Temple's bound with a proved gap for a C₈H₆ hydrocarbon with two triangles in the Hubbard model

The molecule is C₈H₆, with the SMILES C=C1C=C1C1=CC1=C. Its eight carbons, numbered in that order, have one π orbital each, and the nine bonds are 1–2–…–8, 2–4 and 5–7. The Hamiltonian is H = −t Σ hᵢⱼ + U Σ nᵢ↑nᵢ↓, where hᵢⱼ = Σσ (c†ᵢσ cⱼσ + h.c.) hops along a bond. Here t = 1 and U = 0.5, so energies are in units of t.

With eight π electrons and total spin 0, this finite lattice model has 1,764 multiplets, with energies E₀ ≤ E₁ ≤ …. We bound E₀ from both sides, using only products of the Hamiltonian with vectors.

Bounds are rounded outwards: lower ones (including Temple's ρ) down, and upper ones (the mean energies) up. Differences and percentages come from the printed numbers.

Temple's inequality says that a state with mean energy m and variance σ² gives E₀ ≥ m − σ²/(ρ − m), provided that m < ρ ≤ E₁. It follows from ⟨(H − E₀)(H − ρ)⟩ ≥ 0. A Ritz value for E₁ is an upper bound, so it can't serve as ρ. But the repulsion is positive, so no level Eⱼ falls as U grows, and at U = 0 all are known. The Hückel levels are −2.5231, −1.9563, −0.4851, −0.2091, 0.5669, 1.3383, 1.4413 and 1.8271. Listing their occupations from the lowest up, the free singlets begin:

level | occupations | energy
E₀ | 2222 | −10.3472
E₁ | 22211 | −9.5712
E₂ | 22121 | −9.2952
E₃ | 222101 | −8.7998
E₄ | 22202 | −8.7952
E₅ | 2221001 | −8.6968

The free E₁ gives ρ = −9.572, but at U = 0.5 the best trial state has m = −9.32541362, which is above it. So start from E₃ ≥ −8.800 and raise U in steps, with the start and the steps planned from the numerical low spectrum up to the final U. Eⱼ ≥ x means that at most j levels lie below x, so finding i of them in a window under x leaves at most j − i below the window, there and at all larger U. Residuals verify each value to 10⁻⁴ (<0.01 s in all, without the planning).

U | known | eigenvalues found below that | conclusion
0.25 | E₃ ≥ −8.800 | −8.8030 | E₂ ≥ −8.804
0.35 | E₂ ≥ −8.804 | −8.8694 | E₁ ≥ −8.870

So ρ = −8.870 is valid at U = 0.5, whereas such a chain from E₂ is estimated to end near −9.37. The trial states are Lanczos vectors grown from the free ground singlet, which has Σ⟨nᵢ↑nᵢ↓⟩ = 2×0.5116 + 2×0.1990 + 2×0.1562 + 2×0.1967 = 2.1270, and so m ≈ −10.3472 + 0.5×2.1270. The tridiagonal matrix begins with −9.28, −4.03, −4.11, −2.04, 0.43 on its diagonal and 0.42, 2.13, 2.51, 4.09 beside it. Lehmann's bound is Temple's for the vector of the same Krylov space that makes it highest. Widths are shares of the 0.0424 that m gains in all.

Lanczos steps | m ≥ E₀ | σ² | ρ − m | Temple | width | Lehmann | width
0 | −9.283 | 0.174 | 0.413 | −9.71 | 1007% | −9.71 | 1007%
1 | −9.3164 | 0.0280 | 0.4464 | −9.380 | 150% | −9.370 | 126%
2 | −9.3228 | 0.00921 | 0.4528 | −9.344 | 50% | −9.338 | 36%
3 | −9.3244 | 0.00450 | 0.4544 | −9.3344 | 24% | −9.3300 | 13%
4 | −9.32508 | 0.00139 | 0.45508 | −9.3282 | 7.4% | −9.3270 | 4.5%
6 | −9.325356 | 0.000207 | 0.455356 | −9.32582 | 1.1% | −9.32562 | 0.62%
8 | −9.325402 | 0.000053 | 0.455402 | −9.32552 | 0.28% | −9.325459 | 0.13%
10 | −9.32541362 | 0.0000102 | 0.45541362 | −9.325437 | 0.055% | −9.325425 | 0.027%

Taking E₀ ≈ −9.32541362, after one step the upper bound is off by 0.0090 and Temple's by 0.055. The inequality allows the admixed states to sit at ρ, 0.455 above E₀, while their typical excitation energy σ²/(m − E₀) is 0.0280/0.0090 ≈ 3.1. The numerical E₁ ≈ −8.580 in place of ρ would narrow Temple's last bracket by a factor of 1.64. Temple's last bound is −9.325437, and Lehmann's best gives −9.325425 ≤ E₀ ≤ −9.32541362. This singlet is nondegenerate, with the next at least 0.45541362 higher.